Pairing of 16 active protons in the orbits above ¹³²Sn: quasi-spin bounds

Above a frozen core, the model keeps four levels (g7/2, d5/2, d3/2, h11/2) at ε = 0, 1, 2.4, 2.8 MeV, with room for Ω = 4, 3, 2, 6 time-reversed pairs. All 16 protons are paired (seniority 0). With p_j pairs in level j, and S₊ = Σ S_j₊ creating a pair in any state,
H = 2 p₂ + 4.8 p₃ + 5.6 p₄ − G S₊S₋, G = 0.1 MeV.
Bound the lowest energy E in this sector.

Bounds are rounded outwards (lower ones down, upper ones up), and the terms that go into them to the safe side. Gaps come from the printed numbers, unless stated otherwise.

The levels are quasi-spins 2, 3/2, 1, 3, with S_j₊S_j₋ = p_j(Ω_j − p_j + 1). The Fermi sea p = (4, 3, 1, 0) gives E ≤ 10.8 − 0.1·(4·1 + 3·1 + 1·2) = 9.9. The total quasi-spin is ≤ 15/2, so its Casimir gives S₊S₋ ≤ 8·8 = 64 and E ≥ 10.8 − 0.1·64 = 4.4. The state φ that attains 64 fills each level to 8/15, and has energy (8/15)·49.2 − 6.4 ≤ 19.840.

Barta. No off-diagonal element of H is positive, so E is at least the least local energy Hψ/ψ of any ψ > 0. With the amplitude Π x_j^p_j on each placement of the 8 pairs, Hψ/ψ = Σ 2ε_j p_j − G[8 + (Σ p_j/x_j)(Σ (Ω_j − p_j) x_j)]. For x = 1, 0.798, 0.304, 0.131, the five lowest of the 55 fillings p and the highest are
(4, 3, 1, 0): 10.8 − 0.1·(8 + 11.0489·1.09) ≥ 8.795
(4, 3, 0, 1): 11.6 − 0.1·(8 + 15.393·1.263) ≥ 8.855
(2, 0, 0, 6): 33.6 − 0.1·(8 + 47.8016·5.002) ≥ 8.889
(0, 0, 2, 6): 43.2 − 0.1·(8 + 52.3805·6.394) ≥ 8.907
(1, 0, 1, 6): 38.4 − 0.1·(8 + 50.0911·5.698) ≥ 9.058
(0, 3, 2, 3): 32.4 − 0.1·(8 + 33.2392·4.393) ≥ 16.998
So E ≥ 8.795.

Cauchy–Schwarz. Here the hole ordering S₊S₋ = S₋S₊ + 1 does better. With weights w = 0.083, 0.106, 0.289, 0.522 of sum 1, S₋S₊ ≤ Σ S_j₋S_j₊/w_j, so H ≥ Σ f_j(p_j) − 0.1 with convex f_j:
f₁ = −(0.1/0.083)(p + 1)(4 − p), increments −2.410, 0, 2.410, 4.819
f₂ = 2 p − (0.1/0.106)(p + 1)(3 − p), increments 1.057, 2.943, 4.830
f₃ = 4.8 p − (0.1/0.289)(p + 1)(2 − p), increments 4.800, 5.492
f₄ = 5.6 p − (0.1/0.522)(p + 1)(6 − p), increments 4.834, 5.217, 5.600, 5.983, 6.366, 6.749
The 8 smallest increments end at 4.830 (next: 4.834) and give p = (4, 3, 1, 0), so E ≥ 0 + 6 + 4.1079 − 1.1495 − 0.1 ≥ 8.858.

Two-level pieces. Write H as a sum of three pieces, each with one step of the spectrum and a share of G, so that E is at least the sum of their minima. With q pairs above level k, a piece is tridiagonal in q, for two quasi-spins that Perron–Frobenius makes maximal.
k | piece | quasi-spins | q | lowest ≥
1 | 2 q − 0.001 S₊S₋ | 2, 11/2 | 4 to 8 | 7.9639
2 | 2.8 q − 0.078 S₊S₋ | 7/2, 4 | 1 to 8 | 1.3225
3 | 0.8 q − 0.021 S₊S₋ | 9/2, 3 | 0 to 6 | −0.4105
Piece 1 has diagonal (7.964, 9.959, 11.958, 13.961, 15.968) and off-diagonal −0.001·(√140, √216, √210, √128). Shifted by −7.9639, its pivots are 0.000100, 0.595, 3.99, 6.00, 8.0 > 0.
Piece 2 has diagonal (1.63, 3.572, 5.826, 8.392, 11.27, 14.46, 17.962, 21.776) and off-diagonal −0.078·(√98, √216, √300, √320, √270, √168, √56). Shifted by −1.3225, its pivots are 0.308, 0.311, 0.272, 0.350, 4.38, 12.8, 16.6, 20 > 0.
Piece 3 has diagonal (−0.336, 0.233, 0.886, 1.623, 2.444, 3.349, 4.338) and off-diagonal −0.021·(√96, √210, √288, √300, √240, √126). Shifted by 0.4105, its pivots are 0.0745, 0.0752, 0.0655, 0.0945, 1.45, 3.69, 4.7 > 0.
Summing all three, E ≥ 8.875.

Pair vibrations (RPA). Close the lowest two levels, with seven pairs and energy 6. Let b = S_j₋/√Ω_j above and S_j₊/√Ω_j below. Then b†b is at most the number of excitations and [b, b†] ≤ 1, so Bogoliubov's sum of squares for true bosons, if stable, still bounds H from below. The modes solve
4/z + 3/(z − 2) + 2/(4.8 − z) + 6/(5.6 − z) = 1/0.1.
At z = 4.2082 the left side is at most 0.9506 + 1.3586 + 3.3796 + 4.3110 < 1/0.1, so this chemical potential is stable, and the roots below that are ≤ 0.39 and 2.5376. Their shifts from the closed levels give the zero-point energy, and the extra pair counts at the chemical potential, so E ≥ 6 + 4.2082 − (0.39 − 0) − (2.5376 − 2) ≥ 9.280.

The projected BCS state (S₁₊ + 0.6 S₂₊ + 0.08 S₃₊ + 0.035 S₄₊)⁸|0⟩/8! has a squared norm of about 0.00103, the t⁸ coefficient of (1 + t)⁴ (1 + 0.36 t)³ (1 + 0.0064 t)² (1 + 0.001225 t)⁶. It has ⟨p⟩ ≈ 3.97, 2.94, 0.679, 0.412 and, from unrounded values, Σ 2ε_j⟨p_j⟩ ≤ 11.44529 and ⟨S₊S₋⟩ ≥ 20.04408, so E ≤ 11.44529 − 0.1·20.04408 ≤ 9.4409. Barta's least and greatest local energies Hψ/ψ for a converged ψ > 0 (55 components, 10 ms) give 9.4254 ≤ E ≤ 9.4255, with ⟨p⟩ ≈ 3.97, 2.94, 0.706, 0.389. That upper bound is a gain of 0.4745 MeV on the sea, of which this projected state misses 3.2%.

The column G = 0.1 gives the gap from each lower bound above to 9.4255, as a share of that gain. The other two use their own gains, and retuned, unrounded bounds.
method | G = 0.025 | G = 0.1 | G = 0.4 | time
Casimir | 6657% | 1059% | 115% | <1 ms
Barta | 375% | 133% | 15% | 30 ms
Cauchy–Schwarz | 839% | 120% | 69% | 30 ms
two-level pieces | 749% | 116% | 8.7% | 40 ms
bosons | 14% | 31% | 60% | 40 ms